Ising model on the stretched triangular lattice, with J₁, J₂, W and h

The infinite stretched triangular lattice consists of the integer points (x, y) with x + y even, with metric R² = x² + 5y². Each site has a spin σ = ±1, and H = Σ J σᵢσⱼ + Σ W σᵢσⱼσₖ − Σ h σᵢ, counting each pair once, with couplings labelled by symmetry class. W acts on every image of the triangle (0,0), (2,0), (1,1) (2 per site).

class | R² | example | pairs per site
1 | 4 | (0,0) to (2,0) | 1
2 | 6 | (0,0) to (1,1) | 2

Bound the ground-state energy per site, E₀, for (J₁, J₂, W, h) = (3, 2, −1, 3), (6, 1, −1, 1) and (3, 3, 1, 1).

With spatial averages M = ⟨σ⟩, C = ⟨σᵢσⱼ⟩ and T = ⟨σᵢσⱼσₖ⟩, the energy per site is E = J₁C₁ + 2J₂C₂ + 2WT − hM. An inequality that holds in every state of a small cluster can be averaged over all the cluster's symmetry images. That makes it a linear constraint on these moments in any configuration, periodic or not. Below, a, b, c, … are the values on a cluster's sites, in order, and brackets give the classes of their pairs. Each step adds a constraint that the last optimum violates, and minimizes E again. The steps were picked from a wider search, with the final certificate known.

For (3, 2, −1, 3), E = −3M + 3C₁ + 4C₂ − 2T. Term by term, E ≥ −12 at the moments (M, C₁, C₂, T) = (1, −1, −1, 1).
On the pair a (0,0), b (1,1) [in class 2], L₁ = ⟨(1−a)(1−b)⟩ = 1 − 2M + C₂ ≥ 0. It was −2 at the last optimum; now linear programming gives E ≥ −9 at (0, −1, −1, 1).
On the triangle a (0,0), b (2,0), c (1,1) [ab in class 1; ac, bc in 2], ⟨(a+b+c)²⟩ = 3 + 2C₁ + 4C₂ ≥ 1, as the sum is odd, so L₂ = 1 + C₁ + 2C₂ ≥ 0. It was −2; now E ≥ −13/2 at (1/2, −1, 0, 1).
On (0,0), (2,0) [in class 1], L₃ = ⟨(1−a)(1−b)⟩ = 1 − 2M + C₁ ≥ 0. It was −1; now E ≥ −16/3 at (1/3, −1/3, −1/3, 1).
On (0,0), (2,0), (1,1) [ab in 1; ac, bc in 2; abc in T], L₄ = ⟨(1−a)(1−b)(1−c)⟩ = 1 − 3M + C₁ + 2C₂ − T ≥ 0. It was −2; now E ≥ −4 at (−1/3, −1, 0, 1).
On the sites of L₃, L₅ = ⟨(1+a)(1+b)⟩ = 1 + 2M + C₁ ≥ 0. It was −2/3; now E ≥ −10/3 at (−1/3, −1/3, −1/3, 1).
The certificate is E + 10/3 = (1/3)L₂ + (5/3)L₄ + L₅ + (1/3)(1 − T), in which no term is negative. From above, a search of periodic cells suggests σ = +1 only where x ≡ 0 mod 3 (3-site cell). Per cell 2 of 3 and 4 of 6 pairs are antiparallel, which matches the optimum, so E₀ = −10/3.
Relative to the ordering energy (a uniformly random configuration’s energy minus this one’s), 10/3, the gap went 260%, 170%, 95%, 60%, 20%, 0, and dropping one constraint reopens it to 8.0% (L₂), 60% (L₄) or 20% (L₅). For general couplings the multipliers are (5J₂ − 2J₁ − h)/3 on L₂, (2J₁ − 2J₂ + h)/3 on L₄, J₁ − J₂ on L₅ and (2J₂ − 2J₁ − 6W − h)/3 on (1 − T). Varying h alone, the proof holds for −2 ≤ h ≤ 4. Above 4 the structure is beaten by σ = −1 only where x − y ≡ 0 mod 4 (2-site cell), with moments (0, −1, 0, 0).

For (6, 1, −1, 1), E = −M + 6C₁ + 2C₂ − 2T. With L₁ to L₅, E ≥ −7 at (0, −1, 1/2, 1).
On the sites of L₂, (a+b−c)² ≥ 1 gives L₆ = 1 + C₁ − 2C₂ ≥ 0. It was −1; now E ≥ −6 at (0, −1, 0, 0).
The certificate is E + 6 = 2L₄ + (5/2)L₅ + L₆ + (1/2)(1 + C₁). Take σ = −1 only where x − y ≡ 0 mod 4 (2-site cell). Per cell 2 of 2 and 2 of 4 pairs are antiparallel, which matches the optimum, so E₀ = −6.
Relative to the ordering energy, 6, the gap went 17%, 0, and dropping one constraint reopens it to 33% (L₄), 28% (L₅) or 17% (L₆). The simpler choice of σ = +1 everywhere has moments (1, 1, 1, 1), so the certificate's nonzero terms are L₅ = 4 and 1 + C₁ = 2, and it lies (5/2)·4 + (1/2)·2 = 11 above the lower bound.

For (3, 3, 1, 1), E = −M + 3C₁ + 6C₂ + 2T. With L₁ to L₆, E ≥ −16/3 at (1/3, −1/3, −1/3, −1).
The certificate is E + 16/3 = (1/3)L₁ + (17/6)L₂ + (1/6)L₃ + 2(1 + T). Take σ = −1 only where x ≡ 0 mod 3 (3-site cell). Per cell 2 of 3 and 4 of 6 pairs are antiparallel, which matches the optimum, so E₀ = −16/3.
Relative to the ordering energy, 16/3, dropping one constraint reopens the gap to 80% (L₂). Dropping just L₁ or L₃ costs nothing. As C₁ = −1/3 − (2/3)L₁ + (1/3)L₂ + (2/3)L₃, any configuration within ε of E₀ has −1/3 − 2ε ≤ C₁ ≤ −1/3 + 4ε.

The searches whose results were kept took 0.3 s.